The spectral gap from a supersymmetric partner

(a) On the line let W = 3x³ − 2x² + x/4 and H₋ = −d²/dx² + W² − W′. Bound the gap Δ above its ground state.
(b) As in (a), with W = 3x³ − 2x² + 3x/2.

Bounds are rounded outwards (lower ones down, upper ones up). Percentages come from the rounded numbers as printed.

(a) With Q = d/dx + W, H₋ = Q†Q annihilates the normalizable exp(−∫W). QQ† has the same spectrum without that zero, so Δ is the lowest level of H = QQ† = −d²/dx² + V, with V = W² + W′. Here V = 9x⁶ − 12x⁵ + 11x⁴/2 − x³ + 145x²/16 − 4x + 1/4.

The Bakry–Émery bound Δ ≥ inf 2W′ says nothing, as 2W′ = 18x² − 8x + 1/2 gets down to about −0.39.

For real w(x), integrating ‖ψ′ + wψ‖² by parts gives H = A†A + U, with A = d/dx + w and U = V + w′ − w². As A†A ≥ 0, Δ ≥ inf U, and a number lies under U if the difference can be written with no negative term.

With w = ax, U = 9x⁶ − 12x⁵ + 11x⁴/2 − x³ + (145/16 − a²)x² − 4x + a + 1/4, and inf U is largest near a = 2.19. For w = 2x,
  w′ = 2 and w² = 4x²
  U = 9x⁶ − 12x⁵ + 11x⁴/2 − x³ + 81x²/16 − 4x + 9/4
  U − 29/20 = 5(x − 2/5)² + 9x²(x − 1/6)²(x − 1/2)² ≥ 0
so Δ ≥ 29/20 = 1.45.

With w = bx + a, U = 9x⁶ − 12x⁵ + 11x⁴/2 − x³ + (145/16 − b²)x² − (2ab + 4)x − a² + b + 1/4, and inf U is largest near a = −0.681 and b = 3.06. For w = 3x − 2/3,
  w′ = 3 and w² = 9x² − 4x + 4/9
  U = 9x⁶ − 12x⁵ + 11x⁴/2 − x³ + x²/16 + 101/36
  U − 101/36 = 9x⁶ − 12x⁵ + 11x⁴/2 − x³ + x²/16 = 9x²(x − 1/6)²(x − 1/2)² ≥ 0
so Δ ≥ 101/36 > 2.80.

No orthogonality is needed for an upper bound on the partner. Take ψ = φ = e^(−2(x − 1/4)²), so that ψ′/φ = 1 − 4x. Averaging over the normalized φ², x is Gaussian with mean 1/4 and variance 1/8, so ⟨x⟩ = 1/4, ⟨x²⟩ = 3/16, ⟨x³⟩ = 7/64, ⟨x⁴⟩ = 25/256, ⟨x⁵⟩ = 81/1024 and ⟨x⁶⟩ = 331/4096. Then
  kinetic = ⟨16x² − 8x + 1⟩ = 3 − 2 + 1 = 2
  potential = ⟨9x⁶ − 12x⁵ + 11x⁴/2 − x³ + 145x²/16 − 4x + 1/4⟩ = 2979/4096 − 243/256 + 275/512 − 7/64 + 435/256 − 1 + 1/4 = 4731/4096
and Δ ≤ 2 + 4731/4096 = 12923/4096 < 3.16.

So 2.80 ≤ Δ ≤ 3.16, a gap of 12% of Δ itself. Numerically (uncertified) Δ ≈ 3.106. On the same scale the lower bounds 1.45 and 2.80 miss it by 53% and 9.9%, and the upper by 1.7%.

(b) Here V = 9x⁶ − 12x⁵ + 13x⁴ − 6x³ + 45x²/4 − 4x + 3/2.

As H = H₋ + 2W′ and
  2W′ − 19/9 = 18x² − 8x + 8/9 = 18(x − 2/9)² ≥ 0
the Bakry–Émery bound is Δ ≥ 19/9 > 2.11.

With w = ax, U = 9x⁶ − 12x⁵ + 13x⁴ − 6x³ + (45/4 − a²)x² − 4x + a + 3/2, and inf U is largest near a = 2.52. For w = 2x,
  w′ = 2 and w² = 4x²
  U = 9x⁶ − 12x⁵ + 13x⁴ − 6x³ + 29x²/4 − 4x + 7/2
  U − 17/6 = 9x⁴(x − 2/3)² + (x − 1/3)²(9x² + 6) + x²/4 ≥ 0
so Δ ≥ 17/6 > 2.83.

With w = bx + a, U = 9x⁶ − 12x⁵ + 13x⁴ − 6x³ + (45/4 − b²)x² − (2ab + 4)x − a² + b + 3/2, and inf U is largest near a = −0.670 and b = 3.52. For w = 7x/2 − 2/3,
  w′ = 7/2 and w² = 49x²/4 − 14x/3 + 4/9
  U = 9x⁶ − 12x⁵ + 13x⁴ − 6x³ − x² + 2x/3 + 41/9
  U − 22/5 = 9x⁴(x − 2/3)² + 9(x² − x/3 − 1/8)² + (1/4)(x − 1/6)² + 23/2880 ≥ 0
so Δ ≥ 22/5 = 4.4.

Take ψ = φ = e^(−9(x − 1/6)²/4), so that ψ′/φ = 3/4 − 9x/2. Averaging over the normalized φ², x is Gaussian with mean 1/6 and variance 1/9, so ⟨x⟩ = 1/6, ⟨x²⟩ = 5/36, ⟨x³⟩ = 13/216, ⟨x⁴⟩ = 73/1296, ⟨x⁵⟩ = 281/7776 and ⟨x⁶⟩ = 1741/46656. Then
  kinetic = ⟨81x²/4 − 27x/4 + 9/16⟩ = 45/16 − 9/8 + 9/16 = 9/4
  potential = ⟨9x⁶ − 12x⁵ + 13x⁴ − 6x³ + 45x²/4 − 4x + 3/2⟩ = 1741/5184 − 281/648 + 949/1296 − 13/36 + 25/16 − 2/3 + 3/2 = 13837/5184
and Δ ≤ 9/4 + 13837/5184 = 25501/5184 < 4.92.

So 4.40 ≤ Δ ≤ 4.92, a gap of 11% of Δ itself. Numerically (uncertified) Δ ≈ 4.870. On the same scale the lower bounds 2.11, 2.83 and 4.40 miss it by 57%, 42% and 9.7%, and the upper by 1.0%.